Confining the equilibrium size of ¹A₁ in two electrons on four charges 1/3 (tall pyramid)

Two electrons move in the continuum around fixed point charges: X(2), X(3) and X(4) form an equilateral triangle of side R, and X(1) is 3R/2 from each of them. In atomic units Ĥ = h₁ + h₂ + 1/r₁₂ + C/R, with h = −∇²/2 − (1/3)/r_X(1) − (1/3)/r_X(2) − (1/3)/r_X(3) − (1/3)/r_X(4). Here C/R is the centres' exact repulsion, so C is 3·(1/9)/1 + 3·(1/9)/1.5 ≈ 0.556. The point group is C3v, with X(1) at (0, 0, 1.04)R, X(2) at (0.58, 0, −0.35)R, X(3) at (−0.29, 0.50, −0.35)R and X(4) at (−0.29, −0.50, −0.35)R. E(R) is the lowest level in ¹A₁ (totally symmetric). Where is its minimum, with the shape held fixed?

Bounds are rounded outwards (lower ones down, upper ones up), C is rounded down in the bound for small R, and each chord's constant term comes from its rounded slope. Gaps and percentages come from the printed numbers, and the gaps are rounded up.

At each size, h is replaced by certified lower bounds on its levels, and 1/r₁₂ by the smaller (Q r₁₂ Q)⁻¹ on a set Q of orbital pairs. That is Bazley's lower bound on E, and it also gives a ρ below the next level. A normalized ψ of K correlated Gaussians gives the upper bound λ, with residual r = (Ĥ − λ)ψ. For a shift c that makes Ĥ + c positive, (Ĥ − E)(Ĥ − ρ)/(Ĥ + c) ≥ 0. This weighted form of Temple's inequality puts E within the gap μ(ρ + c)/(ρ − λ) of λ, for a certified μ ≥ ⟨r|(Ĥ + c)⁻¹|r⟩, rounded up far enough to cover the rounding of λ. An uncertified scan with a small basis locates the well and guides the choice of sizes. At R = 1.88, where ρ = −0.221 and c = 1.085:

K | λ | weighted gap
8 | −0.2951 | 0.00278·0.864/0.0741 ≤ 0.0325
16 | −0.29608 | 0.000518·0.864/0.07508 ≤ 0.00597
32 | −0.296256 | 6.60×10⁻⁵·0.864/0.075256 ≤ 0.000758
64 | −0.2962775 | 7.08×10⁻⁶·0.864/0.0752775 ≤ 0.0000813
128 | −0.29627970 | 7.66×10⁻⁷·0.864/0.07527970 ≤ 0.00000880

The well's lowest upper bound is U = −0.29627970, at R = 1.88. Other sizes, each with its own c, can do with fewer Gaussians where they lie well above that:

R | Bazley | ρ | K | λ | weighted gap | best lower bound L | seconds
1 | −0.2292 | −0.115 | 16 | −0.22093 | 0.000563·1.44/0.10593 ≤ 0.00766 | −0.22859 | 12
1.6 | −0.2994 | −0.209 | 64 | −0.2925375 | 7.09×10⁻⁶·1.114/0.0835375 ≤ 0.0000946 | −0.2926321 | 21
1.805 | −0.3019 | −0.219 | 128 | −0.2960742 | 8.02×10⁻⁷·1.044/0.0770742 ≤ 0.0000109 | −0.2960851 | 54
1.855 | −0.3019 | −0.220 | 128 | −0.29626286 | 8.02×10⁻⁷·0.881/0.07626286 ≤ 0.00000927 | −0.29627213 | 65
1.88 | −0.3020 | −0.221 | 128 | −0.29627970 | 7.66×10⁻⁷·0.864/0.07527970 ≤ 0.00000880 | −0.29628850 | 62
1.897 | −0.3018 | −0.222 | 128 | −0.29626378 | 8.63×10⁻⁷·0.866/0.07426378 ≤ 0.00001007 | −0.29627385 | 66
1.945 | −0.3013 | −0.223 | 128 | −0.29610819 | 7.73×10⁻⁷·0.852/0.07310819 ≤ 0.00000901 | −0.29611720 | 65
2.15 | −0.2990 | −0.225 | 64 | −0.2939573 | 7.10×10⁻⁶·0.797/0.0689573 ≤ 0.0000821 | −0.2940394 | 29
3.3 | −0.2676 | −0.224 | 8 | −0.2641 | 0.00235·0.588/0.0401 ≤ 0.0345 | −0.2676 | 16
7 | −0.1908 | −0.171 | 8 | −0.1889 | 0.00242·0.34/0.0179 ≤ 0.0460 | −0.1908 | 19
15 | −0.1435 | −0.144 | 8 | −0.1387 | no bound | −0.1435 | 57

Scaling lengths by R turns R²Ĥ into a kinetic energy plus R times a fixed potential, so R²E is concave and lies above its chords. Between sizes a and b, R²(E − U) is therefore at least its own chord less |U|(R − a)(b − R). Give each size with L > U the reach w = R√((L − U)/|U|), rounded down. By Cauchy–Schwarz, E stays above U between two sizes whose reaches add up to more than the step between them:

R | L − U | w | w + next w, against the step
1 | 0.06768970 | 0.477 | 0.654 > 0.6
1.6 | 0.00364760 | 0.177 | 0.2232 > 0.205
1.805 | 0.00019460 | 0.0462 | 0.05557 > 0.05
1.855 | 0.00000757 | 0.00937 | —
1.88 | −0.00000880 | no reach | —
1.897 | 0.00000585 | 0.00842 | 0.05392 > 0.048
1.945 | 0.00016250 | 0.0455 | 0.2315 > 0.205
2.15 | 0.00224030 | 0.186 | 1.206 > 1.15
3.3 | 0.02867970 | 1.02 | 5.19 > 3.7
7 | 0.10547970 | 4.17 | 14.87 > 8
15 | 0.15277970 | 10.7 | —

For small R, uniting the centres and dropping the electrons' repulsion (1s², charge 4/3) gives E ≥ −16/9 + 0.5555/R, which is at least 0.07 up to R = 0.3. Its reach there is 0.333, and 0.81 > 0.7 joins it to R = 1. For large R, the lowest level of h is above −0.1214 at R = 15 and never falls on stretching (Lieb and Simon), so from there on E ≥ −0.2428 > U. Over all R, then, E is lowest between R = 1.855 and 1.897 (±1.1%). The chords there, rounded down to R²E ≥ 1.03751251 − 1.10889074R and 1.05084130 − 1.11598052R, keep E above −0.2962950 and −0.2962894, so that minimum is in [−0.2962950, −0.29627970]. The minimum is between 0.18516858 and 0.1851839 below separated centres with one 1s electron on a charge 1/3 and one 1s electron on another charge 1/3 (−1/18 − 1/18 = −1/9), a depth known to ±0.0041%. Other ways of breaking up, or of changing shape, may lie lower. Bazley's bounds alone first exceed U at R = 1 and 3.3, going outwards.